Delsarte–Yudin bounds for 256 particles on the sphere S¹³ with the Coulomb repulsion 1/r

N = 256 classical particles lie on the unit sphere in ℝ¹⁴, and r is the chord between two. The energy E sums 1/r over all 32640 pairs, and E₀ is its minimum.

Bounds are rounded outwards (lower ones down, upper ones up). Gaps come from the printed bounds, and shares of the gap are rounded so that they add up.

With t = x·y = 1 − r²/2, a pair has f(t) = 1/(2 − 2t)^(1/2). The zonal polynomials of S¹³ are P₁ = t, P₂ = (14t² − 1)/13, P₃ = (16t³ − 3t)/13, P₄ = (96t⁴ − 32t² + 1)/65, P₅ = (24t⁵ − 12t³ + t)/13, P₆ = (528t⁶ − 360t⁴ + 54t² − 1)/221, … By the addition theorem, each structure factor S_k = 1 + (1/128) Σ_pairs P_k(t) is a sum of squares. For h = Σ c_k P_k,
E = 32768 c₀ − 128 h(1) + Σ_pairs (f − h) + 128 Σ_(k≥1) c_k S_k,
so E₀ ≥ 32768 c₀ − 128 h(1) if h ≤ f and c₁, c₂, … ≥ 0.

Where should h touch f? The uniform moments are ⟨t^j⟩ = 0, 1/14, 0, 3/224, 0, 5/1344, … If S₁ to S_m vanished, a particle's 255 partners would have Σ t^j = 256⟨t^j⟩ − 1 = −1, 121/7, −1, 17/7, −1, −1/21, … up to j = m. Rule m, the Gauss or Radau quadrature for these sums, puts w partners at each root t of a polynomial. As f's derivatives are nonnegative, its Hermite interpolant there is an h ≤ f. Each has c_k ≥ 0, and proves E₀ ≥ 128 Σ w f. The last column is the rule's own 1 + Σ w P_(m+1)(t), which no real configuration can make negative. All entries are calculated from the unrounded t and w.
m | polynomial | t (w) | f(t) | lower bound | S_(m+1)
1 | 255t + 1 | −0.004 (255) | 0.7057 | 23034 | −19
2 | (t + 1)(889t − 57) | −1 (16.3), 0.064 (238.7) | 0.5000, 0.7309 | 23375 | −19
3 | 1687t² + 91t − 114 | −0.288 (116.26), 0.234 (138.74) | 0.6230, 0.8081 | 23622.0 | −1.8
4 | (t + 1)(912t² − 23t − 57) | −1 (1.43), −0.238 (132.32), 0.263 (121.25) | 0.5000, 0.6356, 0.8236 | 23639.23 | −0.69
5 | 2192t³ + 1456t² − 229t − 91 | −0.729 (5.43), −0.208 (135.53), 0.273 (114.04) | 0.5377, 0.6433, 0.8295 | 23642.41 | 2.2
At m = 6, the rule has a root outside (−1, 1). Rule 5 has S₇ = 1.3, S₈ = 0.48, S₉ = 0.92, S₁₀ = 1.1, S₁₁ = 1.1, and nothing negative up to k = 20, so by duality those degrees add nothing.

For an explicit h of degree 5, round the nodes to −0.7, −0.7, −0.2, −0.2, 0.3, 0.3 (doubled where h is tangent). Calculated unrounded and shown to 6 decimals, f's divided differences are
order 0: 0.542326, 0.542326, 0.645497, 0.645497, 0.845154, 0.845154
order 1: 0.159508, 0.206342, 0.268957, 0.399314, 0.603682
order 2: 0.093669, 0.12523, 0.260714, 0.408735
order 3: 0.063122, 0.135484, 0.296043
order 4: 0.072362, 0.160559
order 5: 0.088197
h = 0.542326 + 0.159508(t + 0.7) + 0.093669(t + 0.7)² + 0.063122(t + 0.7)²(t + 0.2) + 0.072362(t + 0.7)²(t + 0.2)² + 0.088197(t + 0.7)²(t + 0.2)²(t − 0.3)
= 0.706965 + 0.352544t + 0.266924t² + 0.241882t³ + 0.204658t⁴ + 0.088197t⁵
= 0.728772 + 0.402491 P₁ + 0.311204 P₂ + 0.232359 P₃ + 0.13857 P₄ + 0.047774 P₅.
Here f − h = (t + 0.7)²(t + 0.2)²(t − 0.3)² f⁽⁶⁾(ξ)/720 ≥ 0, h(1) = 1.86117 and E₀ ≥ 23642.1.

The best of 49 numerical descents has, numerically, 128 kinds of site, with t from −1 to 0.444. Its verified energy gives 23642.41 ≤ E₀ ≤ 23647.02. Random positions average 23812.0, so the correlation energy (the amount that the upper bound saves) is 165.0. Relative to the correlation energy, the gap is 372% at degree 1, 165% at 2, 15% at 3, 4.7% at 4 and 2.8% at 5.

Of the remaining gap of 4.61, Σ (f − h) supplies 60.6% (all shares are uncertified, and from unrounded values). Here the trial's pairs are assigned to the relaxed optimum's nearest shell in t:
r | partners, relaxed | partners, trial | share of gap
1.206 | 114 | 121.84 | 39.1%
1.554 | 136 | 132.16 | 13.7%
1.860 | 5.43 | 1 | 7.8%
The S_k supply 39.4%. Forbidding P_k at degree 5 adds the last column to the relative gap. A 0 means zero within the solvers' tolerance.
k | c_k | relaxed S_k | trial S_k | share of gap | loss
1 | 0.402 | 0 | 0 | 0% | 2400%
2 | 0.308 | 0 | 6.8×10⁻⁵ | 0.1% | 368%
3 | 0.226 | 0 | 0 | 0% | 129%
4 | 0.131 | 0 | 0.11 | 39.3% | 12%
5 | 0.0428 | 0 | 0 | 0% | 1.9%

No slack term can exceed the gap, so a ground state has every r ≥ 0.15 (by interval bounds on the last f − h; the trial's least is 1.054) and S₁ ≤ 4.61/(128c₁) ≤ 0.090, or |Σx| ≤ 4.8.